Electron capture from B⁴⁺ (n = 2) into O⁷⁺ (n = 3)

An electron in ℝ³ has H = −½Δ − 8/r_A − 5/r_B in atomic units, with A and B fixed R apart. In ξ = (r_A+r_B)/R and η = (r_B−r_A)/R, the level 4fσ of OB¹²⁺ has axial angular momentum m = 0, no node in ξ and 3 nodes in η, and 5gσ has one more in η (the names are those of the united atom). How close do their energies E come for 5 ≤ R ≤ 8?

Bounds are rounded outwards (lower ones down, upper ones up). Percentages and the tables' bounds on the gap come from the printed numbers.

A's n = 3 parabolic state with n₁ = 0, n₂ = 2 has E ≈ −32/9 − 5/R − 45/(8R²) − 45/(8R³), and B's n = 2 state with n₂ = 1 has E ≈ −25/8 − 8/R − 24/(5R²) − 48/(25R³). To order 1/R these uncertified curves meet at 3/(31/72) = 6.97, and with all their terms at 6.47. Their combinations have 2 + 1 = 3 or 4 nodes in η.

With E = −2p²/R², 2r_Ar_B(H−E) is the sum of X = −∂(ξ²−1)∂ + p²(ξ²−1) − 13Rξ on ξ > 1 and Y = −∂(1−η²)∂ + p²(1−η²) − 3Rη on |η| < 1. Both levels use X's lowest eigenvalue α, with Y's fourth or fifth β. Those never coincide, so 4fσ and 5gσ can't cross. As α + β grows with p and vanishes at a level, the level is above a trial energy exactly when α + β > 0 there. On Laguerre and Legendre series, X and Y are diagonal plus a sum of squares. Dropping the squares beyond a cut gives exact floors under α and β, and zeroing the coefficients beyond it gives ceilings.
At R = 6.49 and p = 9.72, 4fσ has α ≤ −68.59 and β ≤ 68.51, so α + β ≤ −0.08, and 5gσ has α ≥ −68.596 and β ≥ 68.619, so α + β ≥ 0.023. In Y, 94.48(1−η²) − 19.47η crests at η = −0.10 with the value 95.5, 27.0 above 4fσ's β ≈ 68.5, so the electron has to tunnel from B to A.

At 6.49, cuts at N Laguerre and L Legendre terms give:
N | L | 4fσ | 5gσ | apart by at least | time
2 | 6 | [−28.1, −4.0] | [−13.3, −3.3] | overlap | 6 ms
2 | 8 | [−10.9, −4.4] | [−5.9, −4.0] | overlap | 6 ms
2 | 10 | [−4.96, −4.48] | [−4.58, −4.37] | overlap | 6 ms
2 | 12 | [−4.555, −4.490] | [−4.496, −4.477] | overlap | 7 ms
2 | 14 | [−4.5001, −4.4934] | [−4.4903, −4.4835] | 0.0031 | 7 ms
3 | 16 | [−4.49393, −4.49389] | [−4.48399, −4.48395] | 0.0099 | 8 ms

From 5 to 8 the two trade places. The last column has each one's probability (uncertified) of being on B's side of the crest in Y's potential.
R | 4fσ | 5gσ | gap ≤ | on B
5 | [−4.99, −4.98] | [−4.84, −4.83] | 0.16 | 0.81, 0.19
6 | [−4.618, −4.617] | [−4.583, −4.582] | 0.036 | 0.88, 0.12
6.35 | [−4.526, −4.525] | [−4.512, −4.511] | 0.015 | 0.69, 0.31
6.49 | [−4.493895, −4.493894] | [−4.483956, −4.483955] | 0.00994 | 0.35, 0.65
6.6 | [−4.473, −4.472] | [−4.461, −4.460] | 0.013 | 0.12, 0.88
7 | [−4.409, −4.408] | [−4.378, −4.377] | 0.032 | <0.01, >0.99
8 | [−4.284, −4.283] | [−4.208, −4.207] | 0.077 | <0.01, >0.99

A table says nothing between its rows, but the product RE falls as R grows, by the virial theorem. So on a stretch [x, y] the gap is at least (y × 5gσ's floor at y − x × 4fσ's ceiling at x)/y. For instance,
on [7.87, 8], (7.87×4.297 − 8×4.208)/8 ≥ 0.0191;
on [7.75, 7.87], (7.75×4.31 − 7.87×4.227)/7.87 ≥ 0.0172;
on [7.64, 7.75], (7.64×4.323 − 7.75×4.246)/7.75 ≥ 0.0156;
on [6.4935, 6.5016], (6.4935×4.4931 − 6.5016×4.4816)/6.5016 ≥ 0.00590;
on [6.4854, 6.4935], (6.4854×4.4948 − 6.4935×4.4833)/6.4935 ≥ 0.00589;
on [6.4773, 6.4854], (6.4773×4.4965 − 6.4854×4.485)/6.4854 ≥ 0.00588;
on [5.06, 5.23], (5.06×4.95 − 5.23×4.77)/5.23 ≥ 0.0191;
on [5, 5.06], (5×4.98 − 5.06×4.82)/5.06 ≥ 0.100.
81 stretches prove a gap of at least 0.00500, 171 stretches (2.0 s) prove 0.00900, and 407 stretches (4.4 s) prove 0.00980. So the least gap is in [0.00980, 0.00994], which fixes it to 1.4%; its top end is 0.32% of B⁴⁺'s n = 2 binding energy.

The slopes of the two series differ by 3/R² − 1.65/R³ − 11.1/R⁴ = 0.0589 at R = 6.49. With that, Landau–Zener theory (no bound) gives even odds of capture in one passage at the radial speed π(0.00994)²/(2 ln 2 × 0.0589) = 0.0038.